Confining the equilibrium size of ²A₁ in three electrons on four charges 3/4 (regular tetrahedron)

Three electrons move in the continuum around fixed point charges: X(1), X(2), X(3) and X(4) form a regular tetrahedron of edge R. In atomic units Ĥ = h₁ + h₂ + h₃ + 1/r₁₂ + 1/r₁₃ + 1/r₂₃ + C/R, with h = −∇²/2 − (3/4)/r_X(1) − (3/4)/r_X(2) − (3/4)/r_X(3) − (3/4)/r_X(4). Here C/R is the centres' exact repulsion, so C is 6·(9/16)/1 = 3.375. The point group is Td, with X(1) at (0.35, 0.35, 0.35)R, X(2) at (−0.35, −0.35, 0.35)R, X(3) at (0.35, −0.35, −0.35)R and X(4) at (−0.35, 0.35, −0.35)R. E(R) is the lowest level in ²A₁ (totally symmetric). Where is its minimum, with the shape held fixed?

Bounds are rounded outwards (lower ones down, upper ones up), and each chord's constant term comes from its rounded slope. Percentages come from the printed numbers.

At each size, h is replaced by certified lower bounds on its levels, and 1/r₁₂ by the smaller (Q r₁₂ Q)⁻¹ on a set Q of orbital pairs. That is Bazley's lower bound on E, and it also gives a ρ below the next level. A normalized ψ of K correlated Gaussians gives the upper bound λ, with residual r = (Ĥ − λ)ψ. For a shift c that makes Ĥ + c positive, (Ĥ − E)(Ĥ − ρ)/(Ĥ + c) ≥ 0. This weighted form of Temple's inequality puts E within the gap μ(ρ + c)/(ρ − λ) of λ, for a certified μ ≥ ⟨r|(Ĥ + c)⁻¹|r⟩, rounded up far enough to cover the rounding of λ. An uncertified scan with a small basis locates the well and guides the choice of sizes. At R = 1.88, where ρ = −1.195 and c = 5.005:

K | λ | weighted gap
16 | −1.067 | no bound

Going on to K = 64, which the time below includes, improves neither end of the enclosure in these digits. The well's lowest upper bound is U = −1.067, at R = 1.88. Other sizes, each with its own c, can do with fewer Gaussians where they lie well above that:

R | Bazley | ρ | K | λ | weighted gap | best lower bound L | seconds
1.1 | −0.9395 | −0.940 | 64 | −0.835 | no bound | −0.9395 | 120
1.88 | −1.1939 | −1.195 | 16 | −1.067 | no bound | −1.1939 | 120
3.5 | −1.0447 | −1.045 | 64 | −0.931 | no bound | −1.0447 | 120
6.5 | −0.8589 | −0.860 | 64 | −0.737 | no bound | −0.8589 | 120
14 | −0.7491 | −0.750 | 64 | −0.683 | no bound | −0.7491 | 130

Scaling lengths by R turns R²Ĥ into a kinetic energy plus R times a fixed potential, so R²E is concave and lies above its chords. Between sizes a and b, R²(E − U) is therefore at least its own chord less |U|(R − a)(b − R). Give each size with L > U the reach w = R√((L − U)/|U|), rounded down. By Cauchy–Schwarz, E stays above U between two sizes whose reaches add up to more than the step between them:

R | L − U | w | w + next w, against the step
1.1 | 0.1275 | 0.38 | —
1.88 | −0.1269 | no reach | —
3.5 | 0.0223 | 0.505 | 3.375 > 3
6.5 | 0.2081 | 2.87 | 10.51 > 7.5
14 | 0.3179 | 7.64 | —

Over 1.1 ≤ R ≤ 14, then, E is lowest between R = 1.1 and 3.5 (±52%), which proves a local minimum. The chords there, rounded down to R²E ≥ 3.211 − 3.953R and 5.734 − 5.295R, keep E above −1.22 and −1.23, so that minimum is in [−1.23, −1.067]. Reaching R = 14 from there costs at least 0.3179. The minimum is between 0.223 and 0.387 below separated centres with one 1s electron on a charge 3/4, one 1s electron on another charge 3/4 and one 1s electron on another charge 3/4 (−9/32 − 9/32 − 9/32 = −0.84375), a depth known to ±27%. Other ways of breaking up, or of changing shape, may lie lower.